Moment hierarchy for the spin-1/2 XXZ model on the stacked star lattice, J = (1, 1, 1), Δ = 2

Spins 1/2 with Pauli matrices X, Y, Z sit on the infinite stacked star lattice (identical layers directly above each other). Its 3D cell has six sites (A1 to A6), and A6(0,−1,0) is A6 shifted by (0,−1,0) cells. Each cell's 15 bonds form three symmetry classes:
class 1, J₁ = 1: A1–A2, A1–A3, A2–A3, A4–A5, A4–A6, A5–A6 (in a layer, making triangles)
class 2, J₂ = 1: A1–A6(0,−1,0), A2–A4, A3–A5(−1,0,0) (in a layer, making dimers)
class 3, J₃ = 1: A1–A1(0,0,1), A2–A2(0,0,1), A3–A3(0,0,1), A4–A4(0,0,1), A5–A5(0,0,1), A6–A6(0,0,1) (between layers, making chains)
H = Σ J (XᵢXⱼ + YᵢYⱼ + Δ ZᵢZⱼ) counts each bond once, with Δ = 2. Bound the ground-state energy per site, e.

Bounds and proved ranges are rounded outwards (lower ends down, upper ends up). Gaps and percentages come from the printed numbers.

Let t₁, t₂, t₃ be the means of ⟨XX + YY⟩ over each class and z₁, z₂, z₃ those of ⟨ZZ⟩ over each class. Then e = t₁ + 0.5 t₂ + t₃ + 2z₁ + z₂ + 2z₃. Averaged over spin rotations about z, a bond has ⟨XX⟩ = ⟨YY⟩ = t/2. One bond splits into blocks with ZZ = −1 and 1, with levels −4, 0, 2. Term by term, e ≥ −(5/2) × 4 = −10.0000.

Any state bounds e from above. These repeat a unit along the given cell vectors, perhaps with commuting or disjoint gates on top, so that interval arithmetic can evaluate them on the infinite lattice.
optimized unit | repeated by | e ≤
twelve unentangled spins | (1,0,0) (0,1,0) (0,0,2) | −3.6666
twelve spins with 30 commuting gates exp(−iθSᶻSᶻ), one a bond, in local axes | (1,0,0) (0,1,0) (0,0,2) | −4.0473
two 12-site clusters | (1,0,0) (0,1,2) (0,0,4) | −3.9268
one 12-site cluster joined by three 4-site gates | (1,0,0) (0,1,0) (0,0,2) | −4.0786

The matrix ⟨P†Q⟩ over any list of operators is positive semidefinite in every state. A ground state averaged over symmetries keeps its energy, so entries can be equated under translations and 24 point operations, and many vanish or coincide by spin symmetries and time reversal. Optimizing over the remaining entries, or moments, is a semidefinite program, whose dual certificate is verified in interval arithmetic. The list is centred on A1, with 1 included, and reach is the sum of an operator's sites' distances from the centre, in bonds. For example, with A1, A2, A6(0,−1,0), A1(0,0,1) as sites 0 to 3, the matrix's real part includes
P \ Q | X₀ | X₁ | X₂ | iZ₀Y₂ | iZ₀Y₃
X₀ | 1 | (1/2)t₁ | (1/2)t₂ | (1/2)t₂ | (1/2)t₃
X₁ | (1/2)t₁ | 1 | ⟨X₁X₂⟩ | 0 | 0
X₂ | (1/2)t₂ | ⟨X₁X₂⟩ | 1 | −z₂ | 0
iZ₀Y₂ | (1/2)t₂ | 0 | −z₂ | 1 | ⟨Y₂Y₃⟩
iZ₀Y₃ | (1/2)t₃ | 0 | 0 | ⟨Y₂Y₃⟩ | 1

rung | operators added (how many) | moments | e ≥ | relative gap to −4.0786 | seconds
1 | X, Y, Z to reach 1 (18); H's own bond strings to reach 1 (15) | 14 | −4.8046 | 18% | <0.1
2 | X, Y, Z to reach 3 (120); H's own bond strings to reach 3 (72) | 301 | −4.6678 | 14% | 0.2
3 | other Pauli strings on bonds to reach 2 (36) | 307 | −4.3473 | 6.6% | 0.2
4 | products of spins two steps apart to reach 2 (189) | 853 | −4.2917 | 5.2% | 1
5 | three-spin products to reach 2 (270) | 1327 | −4.2509 | 4.2% | 3
6 | H's own bond strings to reach 4 (81); other Pauli strings on bonds to reach 6 (414); products of spins two steps apart to reach 3 (243); three-spin products to reach 3 (756) | 3820 | −4.1734 | 2.3% | 34
Three-spin products live on connected triples.

Starting from rung 5's −4.2509, each group of operators is either dropped or extended by one shell, and the extensions' gains were used to choose rung 6:
operators | e ≥ if dropped | next reach (how many) | moments | e ≥ if extended
X, Y, Z | −4.2795 | 4 (228) | 2471 | −4.2395
H's own bond strings | −4.2621 | 4 (81) | 1410 | −4.2454
other Pauli strings on bonds | −4.2654 | 3 (144) | 1533 | −4.2228
products of spins two steps apart | −4.3000 | 3 (243) | 1512 | −4.2433
three-spin products | −4.2917 | 3 (756) | 2149 | −4.2026
Dropping products of spins two steps apart costs most, 0.0491 or 28% of that rung's gap. Of the extensions that were run, that of three-spin products gains most, 0.0483 or 28% of that rung's gap. Adding other Pauli strings on bonds gained 0.3205 at first, but only 0.0145 of that is lost by dropping them now.

Rung 6 raises the −10.0000 found by hand to −4.1734, with a separate certificate that isn't printed. So −4.1734 ≤ e ≤ −4.0786, which is 0.4120 to 0.5068 below the unentangled state's −3.6666. Minimizing and maximizing a mean under rung 5 and e ≤ −4.0786 bounds it too.
symmetry-averaged mean | rung 6, uncertified | best trial state | proved range
t₁ | −0.260 | −0.197 | −0.536 to 0.002
t₂ | −0.570 | −0.413 | −1.152 to 0.002
t₃ | −0.545 | −0.402 | not run
z₁ | −0.318 | −0.316 | not run
z₂ | −0.822 | −0.884 | not run
z₃ | −0.812 | −0.879 | −0.956 to −0.550
XX on A1–A2(0,0,1) (2 steps) | 0.052 | not run | −0.048 to 0.147
XX on A1–A6(0,−1,1) (2 steps) | 0.086 | not run | −0.041 to 0.252
XX on A1–A4(0,0,1) (3 steps) | −0.036 | not run | −0.171 to 0.131
XX on A1–A2(0,0,2) (3 steps) | −0.034 | not run | not run
XX on A1–A4(0,0,2) (4 steps) | 0.037 | not run | not run

At other values of Δ, rung 5 and a state with commuting gates, its repeating unit and angles chosen afresh for each row, give these bounds, beside some of the rung's uncertified means:
Δ | e ≥ | e ≤ | relative gap | z₁ | z₂ | z₃ | XX on A1–A2(0,0,1)
0.5 | −2.5500 | −2.3191 | 10% | −0.16 | −0.32 | −0.31 | 0.21
1 | −2.9373 | −2.5507 | 15% | −0.25 | −0.48 | −0.49 | 0.16
1.5 | −3.5330 | −3.2288 | 9.4% | −0.31 | −0.69 | −0.69 | 0.10
2.5 | −5.0378 | −4.8936 | 2.9% | −0.33 | −0.87 | −0.86 | 0.05
3 | −5.8681 | −5.7670 | 1.8% | −0.33 | −0.91 | −0.91 | 0.03
4 | −7.5976 | −7.5378 | 0.79% | −0.33 | −0.95 | −0.95 | 0.02